Three electrons on a ring with a barrier

Three electrons (ħ = m = 1) move in the continuum on a ring of circumference 12, with −6 ≤ x ≤ 6, in the potential v(x) = 0.5χ[−0.25, 0.25], where χ is 1 on its interval and 0 elsewhere. They have the softened Coulomb repulsion w(r) = 1/√(r² + 0.25) along the chord r = (12/π)|sin(πΔx/12)|. E is the lowest doublet without flux. What does a flux Φ of half a quantum do?

Bounds, including those on w and one-electron levels, are rounded outwards (lower ones down, upper ones up). Gaps come from the printed numbers.

The lowest one-electron levels are:
Φ | orbital | free wavenumber | energy to first order in v | certified at least
0 | 1 | 0 | 0 + 0.021 | 0.013
0 | 2, 3 | ±(1/6)π | 0.137 + 0.021 ± 0.021 | 0.137, 0.175
0 | 4, 5 | ±(1/3)π | 0.548 + 0.021 ± 0.020 | 0.549, 0.589
½ | 1, 2 | ±(1/12)π | 0.034 + 0.021 ± 0.021 | 0.034, 0.066
½ | 3, 4 | ±(1/4)π | 0.308 + 0.021 ± 0.020 | 0.308, 0.348
Dropping w gives E ≥ 2 × 0.013 + 0.137 = 0.163, and w ≥ w(12/π) ≥ 0.259 for each of three pairs raises that to 0.940.

A preliminary trial state gives E ≤ 1.39. Bazley's inequality w ≥ P[P(w + c)⁻¹P]⁻¹P − c holds for any projection P and shift c > 0. If P keeps the orbital products with energy under the cutoff 1.39 + 3c, all others stay at or above 1.39, and a finite matrix gives the bound. Projected singly, the pairs in the orbitals (1,1,2), even or odd under exchange, would trade means for harmonic means:
pair | number | ⟨w⟩ | 1/⟨1/(w + 0.3)⟩ − 0.3
(1,1) even | 1 | 0.591 | 0.453
(1,2) odd | 1.5 | 0.573 − 0.251 ≈ 0.322 | 0.310
(1,2) even | 0.5 | 0.573 + 0.251 ≈ 0.824 | 0.642
First order is about 0.163 + 0.591 + 1.5 × 0.322 + 0.5 × 0.824 ≈ 1.649. The cutoff 2.29 keeps 84 doublets and gives 1.378. The best trial state's main configurations in the first eight orbitals have these uncertified weights.
orbitals | energy | in that matrix's lowest state | in the best trial state
(1,1,2) | 2 × 0.013 + 0.137 = 0.163 | 0.6944 | 0.6850
(2,3,3) | 0.137 + 2 × 0.175 = 0.487 | 0.1401 | 0.1421
(1,2,5) | 0.013 + 0.137 + 0.589 = 0.739 | 0.0505 | 0.0524
(1,3,4) | 0.013 + 0.175 + 0.549 = 0.737 | 0.0500 | 0.0518
(1,2,3) | 0.013 + 0.137 + 0.175 = 0.325 | 0.0381 | 0.0383
(1,1,4) | 2 × 0.013 + 0.549 = 0.575 | 0.0071 | 0.0073
(2,4,4) | 0.137 + 2 × 0.549 = 1.235 | 0.0043 | 0.0050
all others | – | 0.0155 | 0.0181

Rayleigh–Ritz gives upper bounds, and gaps are relative to w's effect, 1.22.
c | cutoff | states | lower | upper | gap | time
0.3 | 2.29 | 84 | 1.3780 | 1.3825 | 0.37% | 80 ms
1 | 4.39 | 244 | 1.3802 | 1.3815 | 0.11% | 0.13 s
3 | 10.39 | 922 | 1.38101 | 1.38113 | 0.0098% | 0.76 s
So 1.38101 ≤ E ≤ 1.38113. The trial state has ⟨Σw⟩ ≈ 1.07 and largest natural occupations 1.551, 0.943, 0.384, 0.067.

The same method encloses the other states.
state | bound without w | main orbitals and weight | lower | upper | minus E
lowest quartet at Φ = 0 | 0.325 | (1,2,3), 98% | 1.3725414 | 1.3725512 | [−0.0085886, −0.0084588]
lowest doublet at Φ = ½ | 0.134 | (1,1,2), 68% | 1.35054 | 1.35066 | [−0.03059, −0.03035]
lowest quartet at Φ = ½ | 0.408 | (1,2,3), 98% | 1.4517261 | 1.4517337 | [0.0705961, 0.0707237]
The flux lowers the ground state by between 0.0218814 and 0.0220112. The ground state is a quartet at Φ = 0 and a doublet at Φ = ½.

Other repulsions give:
w | ground state at Φ = 0 | at Φ = ½ | shift
0.1/√(r² + 0.25) | doublet [0.30947, 0.30954] | doublet [0.28020, 0.28028] | [−0.02934, −0.02919]
0.25/√(r² + 0.25) | doublet [0.51170, 0.51194] | doublet [0.48280, 0.48304] | [−0.02914, −0.02866]
0.5/√(r² + 0.25) | doublet [0.82079, 0.82121] | doublet [0.79151, 0.79191] | [−0.02970, −0.02888]
1.5/√(r² + 0.25) | quartet [1.88113, 1.88123] | doublet [1.87523, 1.87543] | [−0.00600, −0.00570]